Free energy of the spin-½ Heisenberg antiferromagnet on the rutile net at T = 6

The infinite rutile net has sites A to F in each cell (x,y,z). The bonds are A–B(1,0,0), A–C(0,−1,0), A–D, A–D(0,0,−1), A–E, A–E(0,0,−1), B–F, B–F(0,0,−1), C–F, C–F(0,0,−1), D–F(1,−1,0), E–F and their translates, where a bare letter means cell 0. Each site has Pauli matrices σ = (X, Y, Z), and H is the sum of σᵢ·σⱼ over bonds. Bound f = −T ln tr e^(−H/T) per site.

Bounds are rounded outwards (lower ones down, upper ones up). Gaps and their scale Δ come from the printed numbers, and Δ is rounded up.

Cover the lattice with copies of a tile of N sites. The product of their Gibbs states gives Nf ≤ −T ln tr e^(−H_tile/T) + ⟨cut bonds⟩ (Gibbs–Bogoliubov). For a lower bound, put bonds related by H's symmetries in one class, and divide each coupling in the tile by the share of its class that the tiles keep. H is then the mean of that tiling's symmetric images, and as f is concave in H, Nf is at least the scaled tile's free energy.

The tile 1 = A, 2 = C, 3 = D, 4 = E, 5 = F, 6 = B(1,0,0) has these levels.
total spin 0: the characteristic polynomial has the factor E³ + 9E² − E − 89, and the levels are −7.585, −3 − 2√3, −4.205, −3 + 2√3, 2.790
total spin 1: the characteristic polynomial has the factor E⁵ + 7E⁴ − 26E³ − 86E² + 89E + 207, and the levels are −8.751, −5, −1 − 2√2, −2.335, −1.458, −1, −1 + 2√2, 1.913, 3.632
total spin 2: the characteristic polynomial has the factor E³ − 3E² − 13E + 31, and the levels are −3.429, −1, 2.078, 3, 4.350
total spin 3: 5
With them unrounded, the trace is 3e^(1.46) + e^(1.26) + e^(1.08) + 3e^(5/6) + e^(0.70) + … ≈ 80.15, and the cut bonds average zero, so f ≤ −4.3838. Scaling 1–3, 1–4, 2–5 by 8/3 and 4–5, 1–6 by 2 makes the trace 3e^(3.56) + e^(3.01) + e^(2.66) + 3e^(1.99) + e^(1.74) + … ≈ 236.82, so f ≥ −5.4674.

These are the bounds from the most compact tiles found, with times that leave out that search.
N | bonds kept | f ≥ | f ≤ | time
6 | 5 of 12 | −5.4674 | −4.3838 | 0.02 s
12 | 14 of 24 | −5.0764 | −4.4713 | 2 s

Now order the sites by z, then y, then x, then letter. Give each a shield, a few earlier sites, and let h be its bonds to earlier sites. By strong subadditivity, f is at least the mean over sites of ⟨h⟩ − T[S(site and shield) − S(shield)]. Each term alone is at least −T ln λmax(R), where R is e^(−h/T) traced over the site.
A has the earlier neighbours C(0,−1,0), E(0,0,−1), D(0,0,−1), and R has eigenvalues 2.094 (×4), 2.484 (×4). Its shield then grows by F(1,−1,0), F(1,0,−1).
B has the earlier neighbours A(−1,0,0), F(0,0,−1), and R has eigenvalues 2.000, 2.254 (×3). Its shield then grows by A, D(−1,0,0), E(−1,0,0).
C has the earlier neighbour F(0,0,−1), and R = 2.094. Its shield then grows by B, D(0,1,−1), E(0,1,−1), A.
D has the earlier neighbours A, F(1,−1,0), and R has eigenvalues 2.000, 2.254 (×3). Its shield then grows by F(0,−1,0), C, B.
E has the earlier neighbour A, and R = 2.094. Its shield then grows by D, C, B, F(0,−1,0).
F has the earlier neighbours E, C, B, and R has eigenvalues 2.094 (×4), 2.484 (×4). Its shield then grows by D(−1,0,0), E(−1,0,0).
So −ln(2.484 × 2.254 × 2.094 × 2.254 × 2.094 × 2.484) gives f ≥ −4.93. The Markov entropy decomposition instead minimizes that mean over density matrices that agree wherever their images under H's symmetries overlap, with shields grown to k sites. Its gap to the best tiling's f ≤ −4.4713 is given relative to Δ = 0.551, the most that the best lower bound lets f lie below −T ln 2.
k | unknown averages | f ≥ | gap/Δ | time
1 | 8 | −4.9084 | 79% | 0.3 s
2 | 8 | −4.8423 | 67% | 0.3 s
3 | 19 | −4.7545 | 51% | 0.5 s
4 | 95 | −4.7183 | 45% | 2 s
5 | 387 | −4.7096 | 43% | 6 s

These are some uncertified averages in the density matrices that attain those bounds.
average | k = 1 | k = 2 | k = 5
⟨XX⟩ on A, B(1,0,0) | −0.254 | −0.248 | −0.189
⟨XX⟩ on A, D | −0.252 | −0.225 | −0.191
⟨ZZ⟩ on C(0,−1,0), E(0,0,−1) | 0.333 | 0.269 | 0.034
⟨ZZ⟩ on E(0,0,−1), D(0,0,−1) | 0.333 | 0.076 | 0.057
⟨ZZ⟩ on A(−1,0,0), F(0,0,−1) | 0.333 | 0.331 | 0.081

With translations as the only lattice symmetry, k = 4 gives −4.7420. For comparison, the high-temperature series −T ln 2 − 3T⁻¹ − 2T⁻² + (13/2)T⁻³ is no bound. It is set beside the bounds on f here.
T | k = 4 ≥ | tiles ≤ | series
24 | −16.765 | −16.710 | −16.764
12 | −8.584 | −8.470 | −8.578
6 | −4.719 | −4.471 | −4.684
3 | −3.253 | −2.692 | −3.061
3/2 | −3.075 | −2.062 | −2.003